A one-dimensional cluster A₂B₂ with contact forces

The real line holds two bosons A of mass 1 and two bosons B of mass 9. H = Σpᵢ²/2mᵢ + Σgᵢⱼδ(xᵢ − xⱼ) over six pairs (ħ = 1), where g(AA) = −1, g(AB) = −2 and g(BB) = −4. Is A₂B₂ stable, and where is the bottom E of its spectrum?

Decimal bounds, including those on the margin of stability, are rounded outwards (lower ones down, upper ones up). Percentages come from the printed bounds.

A pair of reduced mass μ has the cusp exp(−κ|x|), with κ = −μg: κ(AA) = 1 × 1/2 = 1/2, κ(AB) = 2 × 9/10 = 9/5 and κ(BB) = 4 × 9/2 = 18. So A₂ is bound at −½ × 1/2 × 1 = −1/4, AB is bound at −½ × 9/5 × 2 = −9/5 and B₂ is bound at −½ × 18 × 4 = −36.

Hall–Post: the internal kinetic energy is the sum of the pairs' relative ones with weights (mᵢ + mⱼ)/20, and each weight divides that pair's energy. That gives E ≥ −(1/4)/(1/10) − 4 × (9/5)/(1/2) − 36/(9/10) = −569/10 = −56.9000.

Barta: E is at least the least Hψ/ψ of any positive ψ. The product ψ of the six cusps cancels every δ, and decays in each gap at the rate a = Σκ of the pairs spanning it. With vᵢ = −∂ᵢ ln ψ/mᵢ, the four orderings up to reflection have
ordering | a | v | Hψ/ψ = −Σ½mv² | probability, rounded to sum to 1
AABB | 41/10, 36/5, 108/5 | −41/10, −31/10, −8/5, 12/5 | −1681/200 − 961/200 − 288/25 − 648/25 = −1013/20 | 0.4515
ABAB | 41/10, 221/10, 108/5 | −41/10, −2, 1/2, 12/5 | −1681/200 − 18 − 1/8 − 648/25 = −1049/20 | 0.1471
ABBA | 41/10, 221/10, 41/10 | −41/10, −2, 2, 41/10 | −1681/200 − 18 − 18 − 1681/200 = −5281/100 | 0.3874
BAAB | 108/5, 221/10, 108/5 | −12/5, −1/2, 1/2, 12/5 | −648/25 − 1/8 − 1/8 − 648/25 = −5209/100 | 0.0140
The least value, in ABBA, proves E ≥ −5281/100 = −52.8100. The probabilities go as 1/Πa, halved for ABBA and BAAB with no separate mirror image, and averaging with their unrounded values gives E ≤ −51.7717.

The v need not be a gradient. Squaring ∂ᵢ + mᵢvᵢ proves E ≥ −max Σ½mv² whenever the separation speeds of two neighbours, before and after their exchange, add up to at least −2g: 2 for AA, 4 for AB and 8 for BB. The optimum rounds to this, with v reversed and negated in mirror images.
ordering | v | Σ½mv²
AABB | −4.24, −3.24, −1.58, 2.42 | 51.8252
ABAB | −4.09, −1.98, 0.36, 2.39 | 51.7751
ABBA | −3.97, −2, 2, 3.97 | 51.7609
BAAB | −2.39, −0.5, 0.5, 2.39 | 51.6589
In AABB, for instance, AA has 2 × 1 = 2, AB has 1.66 + 2.34 = 4 with ABAB and BB has 2 × 4 = 8. Hence E ≥ −51.8252.

For an upper bound, let the rate in a gap depend freely on the two groups that it separates: a = 4.1 for A–AB₂, 21.6 for B–A₂B, 7.3 for A₂–B₂ and 22 for AB–AB.
ordering | probability, rounded to sum to 1 | v | Σ½mv² | contacts Σga
AABB | 0.4469 | −4.1, −3.2, −143/90, 2.4 | 50.81 | −4.1 − 14.6 − 86.4 = −105.1
ABAB | 0.1483 | −4.1, −179/90, 0.4, 2.4 | 52.21 | −8.2 − 44 − 43.2 = −95.4
ABBA | 0.3907 | −4.1, −179/90, 179/90, 4.1 | 52.41 | −8.2 − 88 − 8.2 = −104.4
BAAB | 0.0141 | −2.4, −0.4, 0.4, 2.4 | 52.00 | −43.2 − 22 − 43.2 = −108.4
The unrounded entries give E ≤ −51.7771, and sums of 3, 8 and 24 such functions, with identical particles told apart and then symmetrized, give −51.7818, −51.7824 and −51.7831 (0.70 s).

Against E ≤ −51.7831, relative gaps are 9.9% for Hall–Post, 2.0% for Barta and 0.012% for the unrounded v, whose bound is −51.7895 (10 ms). Uncertified, the optimum's multipliers (and the trial state) give probability 0.435 (0.441) to AABB, 0.402 (0.397) to ABBA and 0.149 (0.148) to ABAB, the trial state's three likeliest orderings, while ⟨δ⟩ is 2.15 (2.13) for AA, 3.53 (3.53) for AB and 18.30 (18.30) for BB.

The same bound on the fragments gives thresholds of at least −42.9004 for A + AB₂, −145/4 for A₂ + B₂, at least −4.6999 for B + A₂B and −18/5 for AB + AB. So A₂B₂ is stable, by at least 8.8827, or about 17% of |E|.